A parabolic quantum dot with Dresselhaus coupling in a magnetic field

An electron in the continuum plane has H = ½π² + ½r² + (1/3)(σ_xπ_x − σ_yπ_y) − 0.1σ_z, with π = p + 0.75(−y, x) for a field B = 1.5, Pauli matrices σ and ħ = m = e = 1. Enclose E, the second level with J = L_z − σ_z/2 = −3/2.

Bounds, including intermediate ones, are rounded outwards (lower ones down, upper ones up). Relative gaps and percentages come from the printed numbers.

The Fock–Darwin frequencies are Ω = √(1 + 0.5625) = 1.25 and Ω ± B/2 = 2 and 0.5. With n₊ and n₋ circular quanta, L_z = n₊ − n₋ and the energy is 1.25 + 2n₊ + ½n₋ − 0.1σ_z. The coupling raises n₊ while turning ↓ to ↑, with the squared element (1/3·2)²(n₊ + 1)/1.25 = (16/45)(n₊ + 1), and raises n₋ while turning ↑ to ↓, with (1/45)(n₋ + 1). The sector is a chain with energies aᵢ and bonds bᵢ from i to i + 1:
i | n₊, n₋, spin | aᵢ | bᵢ²
0 | 0, 1, ↑ | 1.65 | 2/45
1 | 0, 2, ↓ | 2.35 | 16/45
2 | 1, 2, ↑ | 4.15 | 1/15
3 | 1, 3, ↓ | 4.85 | 32/45
4 | 2, 3, ↑ | 6.65 | 4/45
5 | 2, 4, ↓ | 7.35 | 16/15
6 | 3, 4, ↑ | 9.15 | 1/9
7 | 3, 5, ↓ | 9.85 | 64/45

Cutting the chain gives upper bounds. For lower bounds, Cauchy–Schwarz trades each bond b of the tail for shifts −w and −b²/w of its two sites. If the tail then stays above ε, there are at most as many levels below ε as negative pivots dᵢ = aᵢ − ε − bᵢ²/dᵢ₊₁.

Keep 3 sites, with w alternating between 0.028 and 0.17 from b₂ on. Site 3 becomes 4.85 − 0.17 − (1/15)/0.028 ≥ 2.2990, and site 4 becomes 6.65 − 0.028 − (32/45)/0.17 ≥ 2.4389. Every two sites these rise by 1.7 and 0.41. At ε = 2.2370:
  d₂ = 1.913 − 0.028 ≈ 1.885
  d₁ = 0.113 − (16/45)/1.885 ≈ −0.0756236
  d₀ = −0.587 + (2/45)/0.0756236 ≈ 0.00071
With one negative pivot, E ≥ 2.2370. The plain cut at ε = 2.2394 has
  d₂ = 1.9106
  d₁ = 0.1106 − (16/45)/1.9106 ≈ −0.075496
  d₀ = −0.5894 + (2/45)/0.075496 ≈ −0.00070
With two negative pivots, E ≤ 2.2394.

Keep 6 sites, with w alternating between 0.16 and 0.015 from b₅ on. Site 6 becomes 9.15 − 0.015 − (16/15)/0.16 ≥ 2.468333333, and site 7 becomes 9.85 − 0.16 − (1/9)/0.015 ≥ 2.282592592. Every two sites these rise by 0.28 and 1.0. At ε = 2.237139163:
  d₅ = 5.112860837 − 0.16 ≈ 4.9528608
  d₄ = 4.412860837 − (4/45)/4.9528608 ≈ 4.394913858
  d₃ = 2.612860837 − (32/45)/4.394913858 ≈ 2.4510576404
  d₂ = 1.912860837 − (1/15)/2.4510576404 ≈ 1.885661694243
  d₁ = 0.112860837 − (16/45)/1.885661694243 ≈ −0.075696610309
  d₀ = −0.587139163 + (2/45)/0.075696610309 ≈ 0.00000000034
With one negative pivot, E ≥ 2.237139163. The plain cut at ε = 2.237139182 has
  d₅ = 5.112860818
  d₄ = 4.412860818 − (4/45)/5.112861 ≈ 4.39547547
  d₃ = 2.612860818 − (32/45)/4.39547547 ≈ 2.451078295
  d₂ = 1.912860818 − (1/15)/2.451078295 ≈ 1.88566190444
  d₁ = 0.112860818 − (16/45)/1.88566190444 ≈ −0.07569660829
  d₀ = −0.587139182 + (2/45)/0.07569660829 ≈ −0.0000000030
With two negative pivots, E ≤ 2.237139182.

In exact arithmetic, with gaps relative to the oscillator energy 1.25:
sites | first w | lower | upper | relative gap | seconds
2 | 0.19 | 2.23 | 2.41 | 0.14 | 0.04
3 | 0.028 | 2.2370 | 2.2394 | 0.0019 | 0.04
4 | 0.17 | 2.23713 | 2.23728 | 1.2e-4 | 0.04
5 | 0.018 | 2.23713916 | 2.23713976 | 4.8e-7 | 0.04
6 | 0.16 | 2.237139163 | 2.237139182 | 1.5e-8 | 0.04

The eigenstate's weights on sites 0 to 5 are about 0.10481, 0.81296, 0.08129, 9.0e-4, 3.3e-5 and 1.2e-7 (uncertified). They give ⟨σ_z⟩ ≈ −0.628. Second-order perturbation theory from site 1 gives 2.35 + (2/45)/0.7 − (16/45)/1.8 ≈ 2.2160, which is below the best lower bound by 1.7% of 1.25.

The lowest level at six values of J:
J | without the coupling | lower | upper
3/2 | 3.35 | 3.01550 | 3.01551
1/2 | 1.35 | 1.16965 | 1.16966
−1/2 | 1.15 | 1.11273 | 1.11274
−3/2 | 1.65 | 1.57956 | 1.57957
−5/2 | 2.15 | 2.04935 | 2.04936
−7/2 | 2.65 | 2.52144 | 2.52145
Of these, J = −1/2 is the lowest. Any other J has n₊ ≥ 2 or n₋ ≥ 4, so its quanta carry at least 2. Completing squares with a share 0.3 of that energy absorbs the coupling, and leaves at least 1.25 + 0.7·2 + min(0.1 − (8/45)/0.3, −0.1 − (2/45)/0.3) ≥ 2.157, so J = −1/2 is the ground state.